Young-diagram inequalities for an SU(3) strip with two sites, one triangle and one square per cell

For each n ∈ ℤ, the sites aₙ and bₙ have three states (colours), P swaps two sites, and

H = Σₙ [P(aₙ, bₙ) + P(bₙ, aₙ₊₂) + P(aₙ, aₙ₊₁) + P(bₙ, bₙ₊₂)].

Bound the ground-state energy per cell, e, in exact rationals.

Bounds and percentage ranges are rounded outwards (lower ends down, upper ends up), but values after ≈ are rounded to the nearest. The gap and percentages come from the printed bounds.

Averaged over n, let x = ⟨P(aₙ, bₙ) + P(bₙ, aₙ₊₂)⟩/2, y = ⟨P(aₙ, aₙ₊₁)⟩ and z = ⟨P(bₙ, bₙ₊₂)⟩, so that e = 2x + y + z. A block here is two groups of sites, with one coupling inside each and one between them. The sum P(A) of all swaps in a group equals Σ(column − row) over the boxes of its Young diagram, which has at most three rows and is written by row lengths. The swaps across are P(A; B) = P(A ∪ B) − P(A) − P(B), and α⊗β → γ gives the diagrams of A, B and A ∪ B. A block's lowest level, averaged over its images under the lattice's symmetries, is a linear inequality on the means, and a linear program combines these.

Single bonds give x ≥ −1, y ≥ −1 and z ≥ −1, so e ≥ −2 − 1 − 1 = −4. Such blocks of three gain nothing in x, y and z alone.

Blocks of four sites:
- P(a₁, a₃; b₁, a₂) is least for [11]⊗[2] → [211], at −2 + 1 − 1 = −2, tied with [2]⊗[11] → [211] and [2]⊗[2] → [22], so x + y ≥ −1 (the last optimum had −2).
- P(b₁, a₃, b₅; b₃) is least for [21]⊗[1] → [211], at −2 − 0 = −2, so x + 2z ≥ −2 (was −3).
- P(a₁, a₃, b₃; b₁) is least for [21]⊗[1] → [211], at −2 − 0 = −2, so 2x + z ≥ −2 (was −3).
Then e = (x + y) + (1/3)(x + 2z) + (1/3)(2x + z) ≥ −1 − 2/3 − 2/3 = −7/3 ≈ −2.3333. An optimal point is x = −2/3, y = −1/3, z = −2/3.

Blocks of five sites:
- P(b₁, a₃, a₅, b₅; b₃) is least for [22]⊗[1] → [221], at −2 − 0 = −2, tied with [31]⊗[1] → [311], so x + z ≥ −1 (was −4/3).
Then e = (x + y) + (x + z) ≥ −1 − 1 = −2. An optimal point is x = 0, y = −1, z = −1. Such blocks of six gain nothing in x, y and z alone.

All two-group blocks of up to six among nine consecutive sites (ordered a₁, b₁, a₂, …), with 13 unknowns, stay at −2.

From above, take products of antisymmetrized blocks. A swap is −1 inside one, and between blocks its mean is the chance of equal colours. Periods of 1, 2, 3 and 4 cells were searched.
- Single sites, repeated every three cells: give colour 1 to a₁, b₃, colour 2 to b₁, a₂ and colour 3 to b₂, a₃. Then x = 0, y = 0 and z = 0, so e ≤ 0.
- Pairs, repeated every three cells: antisymmetrize b₁a₃ in colours {1, 2} and a₂b₂ in colours {1, 2}; give colour 3 to a₁, b₃. Then x = (4×0 − 2×1)/6 = −1/3, y = (2×0 + 1/2)/3 = 1/6 and z = (2×0 + 1/2)/3 = 1/6, so e ≤ −1/3 ≈ −0.3333.
- Up to three sites, repeated every four cells: antisymmetrize a₁a₂ in colours {1, 2}, b₁a₃b₃ in a singlet and b₂a₄b₄ in a singlet. Then x = (4×1/3 − 4×1)/8 = −1/3, y = (−1 + 3×1/3)/4 = 0 and z = (−2×1 + 2×1/3)/4 = −1/3, so e ≤ −1.

Numerically, weighted clusters of 9 sites certify e ≥ −1.804 (0.8 s), and a matrix-product state of bond dimension 32 certifies e ≤ −1.523 (5 s). The gap between the rational bounds −2 and −1 is 1.00, about 35% of the best upper bound's depth below the infinite-temperature energy of 4/3. By the numerical bounds, the rational lower bound's own error is 19 to 48% of that gap.

The matrix-product state has x = −0.470, y = −0.281 and z = −0.302 (uncertified).

With coupling J on the z bonds, e = 2x + y + Jz. Other blocks then matter too:
- 2P(b₁, b₃; a₃) − P(b₁, b₃) is least for [11]⊗[1] → [111], at 2(−3 + 1) − (−1) = −3, tied with [2]⊗[1] → [21], so 4x − z ≥ −3.

J | optimal x, y, z | e ≥
0 to 1 | −4/5, −1/5, −1/5 | −9/5 − (1/5)J
1 to 4 | 0, −1, −1 | −1 − J